Order of two Bloch levels at Γ in a rectangular lattice with plane group p2gg

A particle in the infinite continuum has H = −∇² + V, with

V = −1.5 C₁ − 1.5 C₂ + 2 C₃
C₁ = cos x cos y
C₂ = cos 2y
C₃ = sin x sin 2y

The coordinates are the phases bᵢ·r of the cell's reciprocal basis, so ∇² = ∂x² + 0.75∂y², with energies in units of ħ²b₁²/2m. Reciprocal vectors G = (h, j) have integer entries, and |G|² = h² + 0.75j².

At Bloch vector k = (0, 0), sector A is even under (x, y) → (x + π, −y + π), and odd under (−x + π, y + π). Sector B is even under (−x, −y), and odd under (−x + π, y + π). Bound their lowest levels, E_A and E_B, and Δ = E_B − E_A.

Bounds are rounded outwards (lower ones down, upper ones up). Percentages, and bounds on Δ for this V, come from the printed numbers.

Term by term V ≥ −(1.5×1 + 1.5×1 + 2×1) = −5, and subdividing the cell proves V ≥ v = −3.07.

Sector A has symmetrized waves of kinetic energy 0.75, 1.75, 4, …, of which nine are needed.

function | kinetic energy t | mean square
f₁ = sin y | 0.75 | 1/2
f₂ = sin x cos y | 1.75 | 1/4
f₃ = sin 2x | 4 | 1/2
f₄ = cos x sin 2y | 4 | 1/4
f₅ = cos 2x sin y | 4.75 | 1/4
f₆ = sin 3y | 6.75 | 1/2
f₇ = sin 2x cos 2y | 7 | 1/4
f₈ = sin x cos 3y | 7.75 | 1/4
f₉ = cos 2x sin 3y | 10.75 | 1/4

C₁f₁ = (1/2) f₄
C₂f₁ = −(1/2) f₁ + (1/2) f₆
C₃f₁ = (1/2) f₂ − (1/2) f₈
Vf₁ = 0.75 f₁ + f₂ − 0.75 f₄ − 0.75 f₆ − f₈
C₁f₂ = (1/4) f₃ + (1/4) f₇
C₂f₂ = (1/2) f₂ + (1/2) f₈
C₃f₂ = (1/4) f₁ − (1/4) f₅ + (1/4) f₆ − (1/4) f₉
Vf₂ = 0.5 f₁ − 0.75 f₂ − 0.375 f₃ − 0.5 f₅ + 0.5 f₆ − 0.375 f₇ − 0.75 f₈ − 0.5 f₉

So f₁ has energy θ = 0.75 + 0.75 = 1.5, and squared couplings (after normalization) w₂ = 1²/2 = 0.5, w₄ = 0.75²/2 = 0.28125, w₆ = 0.75² = 0.5625 and w₈ = 1²/2 = 0.5. Orthogonal to f₁ and f₂, H ≥ t + v ≥ 4 − 3.07 = 0.93. So E = −0.17 is a lower bound if the Schur complement of H − E on f₁ and f₂ is nonnegative. Each other function lowers that by at most the product of its couplings over t + v − E, which leaves 1/2 × [[a, b], [b, c]], with
a = 1.67 − 0.28125/1.1 − 0.5625/3.85 − 0.5/4.85 ≥ 1.165
c = 0.585 − 0.140625/1.1 − 0.125/1.85 − 0.25/3.85 − 0.0703125/4.1 − 0.28125/4.85 − 0.125/7.85 ≥ 0.233
|b| = |0.5 + 0.375/3.85 − 0.375/4.85| ≤ 0.521
As a > 0 and ac ≥ b², E_A ≥ −0.17. From above, f₁ + u f₂ has energy (1.5 + u + 0.5 u²)/(1 + 0.5 u²), and u = −2 gives E_A ≤ 0.50.

Sector B starts at t = 0.75, 1, 1.75, …, of which eight are needed.

function | t | mean square
g₁ = cos y | 0.75 | 1/2
g₂ = cos x | 1 | 1/2
g₃ = sin x sin y | 1.75 | 1/4
g₄ = cos x cos 2y | 4 | 1/4
g₅ = cos 2x cos y | 4.75 | 1/4
g₆ = cos 3y | 6.75 | 1/2
g₇ = sin 2x sin 2y | 7 | 1/4
g₈ = sin x sin 3y | 7.75 | 1/4

C₁g₁ = (1/2) g₂ + (1/2) g₄
C₂g₁ = (1/2) g₁ + (1/2) g₆
C₃g₁ = (1/2) g₃ + (1/2) g₈
Vg₁ = −0.75 g₁ − 0.75 g₂ + g₃ − 0.75 g₄ − 0.75 g₆ + g₈
C₁g₂ = (1/2) g₁ + (1/2) g₅
C₂g₂ = g₄
C₃g₂ = (1/2) g₇
Vg₂ = −0.75 g₁ − 1.5 g₄ − 0.75 g₅ + g₇

Here θ = 0.75 − 0.75 = 0, and w₂ = 0.75² = 0.5625, w₃ = 1²/2 = 0.5, w₄ = 0.75²/2 = 0.28125, w₆ = 0.75² = 0.5625 and w₈ = 1²/2 = 0.5. Keeping g₁ and g₂, with E = −1.79 below 1.75 − 3.07:
a = 1.79 − 0.5/0.47 − 0.28125/2.72 − 0.5625/5.47 − 0.5/6.47 ≥ 0.442
c = 2.79 − 1.125/2.72 − 0.28125/3.47 − 0.5/5.72 ≥ 2.207
|b| = |−0.75 − 0.5625/2.72| ≤ 0.957
As a > 0 and ac ≥ b², E_B ≥ −1.79. From above, g₁ + u g₂ has energy (−1.5 u + u²)/(1 + u²), and u = 0.54 gives E_B ≤ −0.40.

So far −2.29 ≤ Δ ≤ −0.23, which already puts B lower. Now let P project on a sector's n functions of least kinetic energy, listed above or not. Ritz's upper bound ignores the rest. Schur's lower bound keeps the couplings to them, but lowers V to −3.07 among them. Aronszajn's lowers W = V + 3.07 ≥ 0 to WP(PWP)⁻¹PW, and also bounds the second level, which Temple's inequality needs.

sector | n | Ritz (upper) | Schur | Aronszajn | Temple | (upper − best lower)/splitting | time
A | 1 | 1.50 | −1.51 | −1.37 | no bound | 280% | 4 ms
A | 4 | 0.41 | −0.06 | 0.03 | −1.34 | 37% | 3 ms
A | 9 | 0.175 | 0.144 | 0.146 | 0.004 | 2.8% | 3 ms
A | 20 | 0.15218 | 0.15206 | 0.15206 | 0.15054 | 0.012% | 3 ms
A | 44 | 0.15207763 | 0.15207761 | 0.15207761 | 0.15207702 | 1.9×10⁻⁶% | 6 ms
B | 1 | 0.00 | −2.41 | −2.10 | no bound | 205% | 3 ms
B | 3 | −0.53 | −1.18 | −1.01 | −2.19 | 47% | 3 ms
B | 7 | −0.808 | −0.908 | −0.895 | −1.148 | 8.5% | 3 ms
B | 16 | −0.87294 | −0.87395 | −0.87391 | −0.88310 | 0.095% | 3 ms
B | 36 | −0.87380961 | −0.87381027 | −0.87381025 | −0.87382396 | 6.2×10⁻⁵% | 5 ms

Hence −1.02588788 ≤ Δ ≤ −1.02588722, and B is lower. Among all the levels at this k (uncertified), E_A is band 4 and E_B is band 2.

First-order perturbation theory gives Δ = −1.5. Second order gives 1.5 − 0.5/1 − 0.28125/3.25 − 0.5625/6 − 0.5/7 ≈ 0.748 for A, which is provably too high, by about 58% of |Δ|. For B it gives 0 − 0.5625/0.25 − 0.5/1 − 0.28125/3.25 − 0.5625/6 − 0.5/7 ≈ −3.002, which is provably too low, by about 207% of |Δ|.

By Hellmann–Feynman, ⟨C⟩ is a level's slope in that term's amplitude. The means in the converged states are uncertified, and the last column is proved.

term | mean in f₁ | in state A | in g₁ | in state B | Δ without the term
C₁ | 0 | 0.17 | 0 | 0.56 | [−0.616, −0.615]
C₂ | −1/2 | 0.30 | 1/2 | 0.55 | [−0.387, −0.386]
C₃ | 0 | −0.44 | 0 | −0.16 | [−1.50, −1.49]